Quantum Max Cut on a bipartite graph with 7 vertices and 10 edges

On 7 qubits, hᵢⱼ = (1 − SWAPᵢⱼ)/2 projects on a singlet. Bound the top eigenvalue λ of Σ hᵢⱼ over the 10 edges 1–2, 1–4, 2–3, 2–5, 2–6, 2–7, 3–4, 4–5, 4–6, 4–7.

Bounds are rounded outwards (lower ones down, upper ones up). Percentages come from the printed bounds, and the share of λ that the cut achieves is rounded down.

Any state's score bounds λ from below. A maximum cut, {1,3,5,6,7} | {2,4}, takes every edge, and scores 10/2 as a product state. Singlets on the matching 2–7, 4–6 leave 1/4 on the other edges, and score 2 + 8/4 = 4.

From above, a star of d edges has Σh ≤ (d+1)/2, so the positive parts of 2⟨h⟩ − 1 form a fractional matching. Its dual, yᵢ + yⱼ ≥ 1 with y = 1 on {2,4} (0 elsewhere), gives λ ≤ (10 + 2)/2 = 6.

Squares of Hermitian operators are nonnegative, and expand by h² = h and {hᵢⱼ, hᵢₖ} = (hᵢⱼ + hᵢₖ − hⱼₖ)/2. Images are under the 240 symmetries generated by (6 7), (5 6), (3 5), (2 4) and (1 3).
  (3 − (h₁₂ + h₂₃ + h₂₅ + h₂₆ + h₂₇))² = 9 − 3(h₁₂ + h₂₃ + h₂₅ + h₂₆ + h₂₇) − 0.5(h₁₃ + h₁₅ + h₁₆ + h₁₇ + h₃₅ + h₃₆ + h₃₇ + h₅₆ + h₅₇ + h₆₇), weight 1, 2 images
The weighted sum is ≥ 0, with constant 2×9 = 18. Dropping non-edges, each coefficient of −h should reach 3:
  10 edges like 1–2: 3
So λ ≤ 18/3 = 6.

An eigenstate of total spin 3/2 attains this, so λ = 6 exactly. At level k of a hierarchy, a semidefinite program finds the best sum of squares of degree-k polynomials in Paulis or swaps:
  Pauli level 1 (3 moments): λ ≤ 10.0001, 67% off
  swap level 1 (7 moments): λ ≤ 6.00001, <0.001% off

Total spin 7/2 scores 0. For each lower total spin S, the top eigenvalue, and its bound from swap level 1 with ⟨hS²⟩ = S(S+1)⟨h⟩ imposed:
  S = 5/2, irrep [6,1], dimension 7 − 1 = 6: 3.5; bound 3.501
  S = 3/2, irrep [5,2], dimension 21 − 7 = 14: 6; bound 6.001
  S = 1/2, irrep [4,3], dimension 35 − 21 = 14: 5; bound 5.001
Only S = 3/2 has a bound reaching λ.

By the printed squares alone, the cut achieves 5/6 ≥ 83.3% of λ.